Cutting planes from counting electrons and coupling spins: 7 electrons in 6 orbitals of the aminomethyl radical with its H3–C–N–H5 dihedral at 30°

The aminomethyl radical (CH₄N, SMILES [CH2]N), turned about its C–N bond so that the dihedral H3–C–N–H5 is 30° (from 41°). Bond lengths in Å: C–N 1.39; N–H5 1.01. We keep 7 electrons in 6 localized ROHF/def2-SVP orbitals of the doublet, and freeze the other 10. Filled in the mean field: 1 = σ(C–N), 2 = σ(N–H5), 3 = π(C–N). Half filled: 4 = π*(C–N). Empty: 5 = σ*(N–H5), 6 = σ*(C–N).

H = Σ h_pq E_pq + ½ Σ (pq|rs)(E_pq E_rs − δ_qr E_ps), where E_pq = a_p†a_q + b_p†b_q, and a and b annihilate up and down electrons. Our bounds are for this finite model, defined by these rounded integrals, with h_pq = h_qp, (pq|rs) = (qp|rs) = (rs|pq) and all others zero. Repulsion integrals under 15 were replaced by their mean field. All energies are in millihartree.
h11 = −4090, h22 = −3789, h33 = −3450, h44 = −2475, h55 = −2704, h66 = −2859, h12 = −180, h13 = 3, h14 = 46, h15 = −64, h16 = 420, h23 = 67, h24 = 30, h25 = −550, h26 = 71, h34 = 242, h35 = −2, h36 = 20, h45 = −3, h46 = −73, h56 = 8
(11|11) = 781, (11|22) = 475, (11|33) = 556, (11|44) = 448, (11|55) = 456, (11|66) = 687, (22|22) = 769, (22|33) = 513, (22|44) = 307, (22|55) = 679, (22|66) = 455, (33|33) = 602, (33|44) = 372, (33|55) = 482, (33|66) = 516, (44|44) = 511, (44|55) = 291, (44|66) = 477, (55|55) = 664, (55|66) = 435, (66|66) = 673
(12|12) = 21, (13|13) = 64, (14|14) = 17, (15|15) = 22, (16|16) = 158, (23|23) = 37, (25|25) = 167, (26|26) = 20, (34|34) = 72, (35|35) = 23, (36|36) = 33, (46|46) = 31, (56|56) = 20
(11|14) = −17, (11|16) = −65, (11|25) = 123, (11|26) = −27, (11|34) = −24, (11|35) = 18, (11|36) = 24, (22|12) = 32, (22|15) = 32, (22|16) = −111, (22|24) = −17, (22|25) = 51, (22|34) = −89, (22|35) = −16, (22|36) = −34, (22|46) = 25, (33|13) = −29, (33|16) = −101, (33|23) = −20, (33|25) = 124, (33|34) = −92, (33|46) = 21, (33|56) = 19, (44|13) = 26, (44|16) = 61, (44|25) = 47, (44|26) = −16, (44|34) = 62, (44|36) = 26, (55|12) = 19, (55|15) = 23, (55|16) = −110, (55|24) = −15, (55|25) = 18, (55|34) = −82, (55|36) = −26, (55|46) = 22, (66|13) = 25, (66|16) = −23, (66|25) = 117, (66|26) = −23, (66|36) = 18
(12|15) = 18, (12|26) = −15, (12|56) = −15, (13|16) = 27, (13|23) = 20, (13|34) = 30, (13|46) = 23, (14|46) = 16, (15|56) = −18, (16|25) = −55, (16|34) = 72, (16|36) = 25, (16|46) = −15, (23|24) = −15, (23|34) = 15, (23|35) = 23, (25|34) = −34, (26|56) = 17, (34|36) = 20

How far can a lower bound on the energy E of the lowest doublet be raised by linear inequalities that can be derived by hand, with no new matrix conditions? The variational 2-RDM (two-electron reduced density matrix) lower bound, or bootstrap, is a semidefinite program. Its unknowns are the one- and two-body moments (expectation values), and it minimizes ⟨H⟩ under conditions that the true state meets. The moments that it finds, the minimizer, need not be those of any state. They can be taken real, and averaged over spin rotations. For an open shell, averaging over rotations makes the program smaller but the bound weaker. We start with the sum rules ⟨N⟩ = 7, ⟨E_pq N⟩ = 7⟨E_pq⟩ and ⟨S²⟩ = ¾, and with ⟨O†O⟩ ≥ 0 for every O that removes two electrons (the P condition), adds two (Q) or moves one (G). At each step we try several further conditions, and keep the cheapest that gains at least half as much as the best.

For orbital 1, say, n1 = E11, m1 = 2 − n1, q1 = n1 − 1, S1 is its spin, and z1, s1 and d1 project on zero, single and double occupation. A configuration lists the number of electrons in each orbital. The upper bound comes from a trial state, here the lowest doublet eigenvector, at −14924.166. Its main configurations, with their weights rounded down, are 222100 97.8%, 202120 0.74%, 022102 0.44%, 121201 0.39%, 112111 0.15%, 221200 0.13%. Numbers are computed in floating point unless they are called proved. Proved bounds are rounded outwards. Unproved energies and gains can be off by 1 in their last digit, as we round them so that they add up. Working uses the printed numbers, an expectation value given without working uses the unrounded moments, and a 0 may be a small number rounded.

Step 1. P, Q and G give −14927.824, which leaves a gap of 3.658. We show a few of the moments, rounded, in units of 10⁻⁴. We mostly pick ones that differ a lot from the trial state's, or that a test below depends on.
moment | meaning | trial state | minimizer
d6 | σ*(C–N) doubly occupied | 55 | 74
m1n5 | holes in σ(C–N) times electrons in σ*(N–H5) | 23 | 101
m1q4 | holes in σ(C–N) times excess electrons in π*(C–N) | 40 | −16
n5n6 | electrons in σ*(N–H5) times electrons in σ*(C–N) | 19 | 143
q4n6 | excess electrons in π*(C–N) times electrons in σ*(C–N) | 42 | −15
S1·S6 | spin correlation of σ(C–N) and σ*(C–N) | −40 | −41
E61 | an electron from σ(C–N) to σ*(C–N) | −17 | −26
Against the trial state, the minimizer changes the terms of H that move no electrons by +4.84. Among the others, it saves most on moving an electron from σ(C–N) to σ*(C–N) (−1.55), then two electrons from σ(C–N) and π(C–N) to π*(C–N) and σ*(C–N) (−1.51), then a pair from π(C–N) to σ*(N–H5) (−0.68).

To find the numbered tests, we scan thousands of simple inequalities at the minimizer, and pick a few that it breaks, favouring short ones with a large estimated gain. For contrast, we sometimes add one that it meets.

(1) The spin of σ(C–N) can couple to σ*(C–N) only while that holds one electron, and S1·S6 is −¾ in a singlet and ¼ in a triplet. So S1·S6 ≥ −¾ s6.
⟨¾ s6 + S1·S6⟩ = ¾(48) + (−41) = −5, which is impossible. The trial state gives 7.3. Mixing in 5/12.3 ≈ 41% of the trial state would repair it, so alone it can close at most that much of the gap.

(2) An odd number of electrons in π(C–N) and σ*(C–N) leaves a net spin. With Y = m3 − 2 q4 − n6 + 1 and T = S3 − S6, Y + 2Tz is odd, so its square is at least 1, and averaging over rotations gives 3Y² + 4T² ≥ 3.
⟨Y²⟩ = ⟨5 + 3 m3 − 4 q4 − n6 + 2 z3 − 4 s4 + 2 d6 − 4 m3q4 − 2 m3n6 + 4 q4n6⟩ = 50000 + 3(99) − 4(69) − 196 + 2(25) − 4(9927) + 2(74) − 4(74) − 2(108) + 4(−15) = 9743
⟨T²⟩ = ⟨¾ s3 + ¾ s6 − 2 S3·S6⟩ = ¾(48) + ¾(48) − 2(0) = 72
⟨3Y² + 4T² − 3⟩ = 3(9743) + 4(72) − 30000 = −483, which is impossible. The trial state gives 297. So alone it can close at most 483/780 ≈ 62% of the gap.

(3) An orbital that is empty or doubly occupied acts as a spin ½ (Anderson's pseudospin), which adding a pair flips. W = ¼[(n1 − 1)(n4 − 1) + (E14² + E41²)] is a product of the pseudospins of σ(C–N) and π*(C–N). It is ¼ or −¾ if neither is singly occupied, and otherwise 0. So W ≤ ¼(1 − s4).
⟨¼(1 − s4) − W⟩ = ⟨¼ − ¼ q4 − ¼ s4 + ¼ m1q4 − ½ E41²⟩ = 2500 − ¼(69) − ¼(9927) + ¼(−16) − ½(4) = −5, which is impossible. The trial state gives 11. So alone it can close at most 5/16 ≈ 31% of the gap.

A triangle inequality says that the probabilities of an occupation pattern on three spin orbitals and of its opposite have a nonnegative sum.
A condition's cost is its number of Lagrange multipliers: one for an equation or inequality, and r(r + 1)/2 for each spin block with r rows, which makes 2034 for P, Q and G. Its gain is the rise in the bound when we add it and solve again.
condition | cost | gain
(1) alone | 1 | 0.043
(2) alone | 1 | 0.158
(3) alone | 1 | 0.039
(1) for every choice of orbitals | 30 | 0.043
(3) for every choice of orbitals | 30 | 0.039
(2) for every choice of orbitals | 60 | 0.158
all triangle inequalities | 440 | 0.273
We keep (2) alone, and the gap falls to 3.500.

Step 2.
moment | meaning | trial state | minimizer
z2 | σ(N–H5) empty | 76 | 85
n5n6 | electrons in σ*(N–H5) times electrons in σ*(C–N) | 19 | 130
S2·S4 | spin correlation of σ(N–H5) and π*(C–N) | 0 | 24
S4·S5 | spin correlation of π*(C–N) and σ*(N–H5) | 0 | 16
E61 | an electron from σ(C–N) to σ*(C–N) | −17 | −24

(4) While π*(C–N) holds one electron, the other orbitals have spin 0 or 1, to make ½ in all. Then S4·S = ½(S² + S4² − (S − S4)²) is ¾ or −¼. So S4·S ≤ ¾ s4.
⟨S4·S⟩ = ⟨¾ s4 + S1·S4 + S2·S4 + S3·S4 + S4·S5 + S4·S6⟩ = ¾(9922) + (−5) + 24 + (−14) + 16 + (−13) = 7449.5
⟨¾ s4 − S4·S⟩ = ¾(9922) − 7449.5 = −8, which is impossible. The trial state gives 4.6. So alone it can close at most 8/12.6 ≈ 63% of the gap.

(5) Let T = S2 + S5, the spin of σ(N–H5) and σ*(N–H5), and R = S − T. They must couple to spin ½, so T·S = ½(S² + T² − R²) is 0 if T² = 0, and otherwise has these ranges: T² = ¾, −¼ to ¾; T² = 2, −½ to 1. So T² − T·S ≥ 0.
⟨T·R⟩ = ⟨S1·S2 + S2·S3 + S2·S4 + S2·S6 + S1·S5 + S3·S5 + S4·S5 + S5·S6⟩ = −1 + 0 + 24 + (−1) + 2 + (−1) + 16 + (−1) = 38
With T·S = T² + T·R, ⟨T² − T·S⟩ = ⟨−T·R⟩ = −38, which is impossible. The trial state gives 2.3.

(6) Let T = S1 + S2 + S6, the spin of σ(C–N), σ(N–H5) and σ*(C–N), and X = s1 − s2 − s6. If just 1 is singly occupied, X = 1 and a spin is left over, so T² ≥ ¾. Otherwise X ≤ 0. So T² ≥ ¾X.
⟨T² − ¾X⟩ = ⟨(3/2) s2 + (3/2) s6 + 2 S1·S2 + 2 S1·S6 + 2 S2·S6⟩ = (3/2)(24) + (3/2)(51) + 2(−1) + 2(−41) + 2(−1) = 26.5, so it holds. The trial state gives 51.

(7) W = S2·S5 − S2·S4 vanishes unless σ(N–H5) has an unpaired electron. If only orbital 5 has one too, W ≥ −¾, and if only 4 has, W ≥ −¼. If both have, W is 0 in the quartet and ±½√3 in the doublets. So, rounding down, W ≥ −⅞ s2.
⟨⅞ s2 + S2·S5 − S2·S4⟩ = ⅞(24) + (−15) − 24 = −18, which is impossible. The trial state gives 5.9. So alone it can close at most 18/23.9 ≈ 75% of the gap.

condition | cost | gain
(4) alone | 1 | 0.024
(5) alone | 1 | 0.180
(7) alone | 1 | 0.013
(1) alone | 1 | 0.012
(4), (5) and (7) | 3 | 0.184
(4) for every choice of orbitals | 6 | 0.027
(5) for every choice of orbitals | 15 | 0.184
(6) for every choice of orbitals | 60 | 0.000
(7) for every choice of orbitals | 120 | 0.075
all triangle inequalities | 440 | 0.120
We keep (5) alone, and the gap falls to 3.320.

Step 3.
moment | meaning | trial state | minimizer
m2n5 | holes in σ(N–H5) times electrons in σ*(N–H5) | 329 | 358
m3n5 | holes in π(C–N) times electrons in σ*(N–H5) | 16 | 98
n5n6 | electrons in σ*(N–H5) times electrons in σ*(C–N) | 19 | 134
E61 | an electron from σ(C–N) to σ*(C–N) | −17 | −24
E61E43 | electrons from σ(C–N) to σ*(C–N) and from π(C–N) to π*(C–N) | −887 | −968

(8) An odd number of electrons in σ(N–H5), σ*(N–H5) and σ*(C–N) leaves a net spin. With Y = m2 − n5 + n6 − 1 and T = S2 + S5 + S6, Y + 2Tz is odd, so 3Y² + 4T² ≥ 3.
⟨Y²⟩ = ⟨1 − m2 + 3 n5 − n6 + 2 z2 + 2 d5 + 2 d6 − 2 m2n5 + 2 m2n6 − 2 n5n6⟩ = 10000 − 192 + 3(211) − 195 + 2(84) + 2(93) + 2(70) − 2(358) + 2(74) − 2(134) = 9904
⟨T²⟩ = ⟨¾ s2 + ¾ s5 + ¾ s6 + 2 S2·S5 + 2 S2·S6 + 2 S5·S6⟩ = ¾(25) + ¾(26) + ¾(54) + 2(−16) + 2(−2) + 2(0) ≈ 43
⟨3Y² + 4T² − 3⟩ = 3(9904) + 4(43) − 30000 = −116, which is impossible. The trial state gives 98. So alone it can close at most 116/214 ≈ 54% of the gap.

condition | cost | gain
(8) alone | 1 | 0.037
(8) for every choice of orbitals | 60 | 0.037
(7) for every choice of orbitals | 120 | 0.000
all triangle inequalities | 440 | 0.056
The last addition has cut the gain of (7) for every choice of orbitals from 0.075 to 0.000. We keep (8) alone, and the gap falls to 3.283.

In one more step we solve with 4 conditions, but the one that we would keep narrows the gap by under 1%. We stop without it.

Erdahl's T1 condition is ⟨O†O + OO†⟩ ≥ 0 for any sum O of products of three annihilators. The three-body terms cancel. T2 is like T1, but for products of a creator followed by two annihilators. T2′ extends T2 by letting each of its two squares add its own single annihilators, on any of the same orbitals, to O.
These three additions cost 3, and close 10% of the gap. Leaving out each addition in turn would lose 0.056, 0.164 and 0.037. For comparison, P, Q and G would leave 1.202 with all of T1 at a cost of 2695, or 0.096 with all of T2′ at a cost of 30201. On top of all of T2′, our inequalities would add next to nothing.

For the member of the multiplet with Sz = S, which S₊ annihilates, instead of the average over rotations, P, Q and G alone would cost 5772 and leave an energy gap of 1.364.

For the conditions that we kept, the Lagrange multipliers write H as a constant plus terms with nonnegative expectation values (a sum-of-squares certificate, too long to print). Rounding them and the trial state, checking in exact arithmetic and rounding the result outwards proves −14927.450 ≤ E ≤ −14924.166.
Evaluating the certificate in the trial state shows where the remaining gap is, rounded so as to add up: 0.294 in P, 0.979 in Q, 1.790 in G, 0.139 in (2), 0.020 in (5) and 0.061 in (8).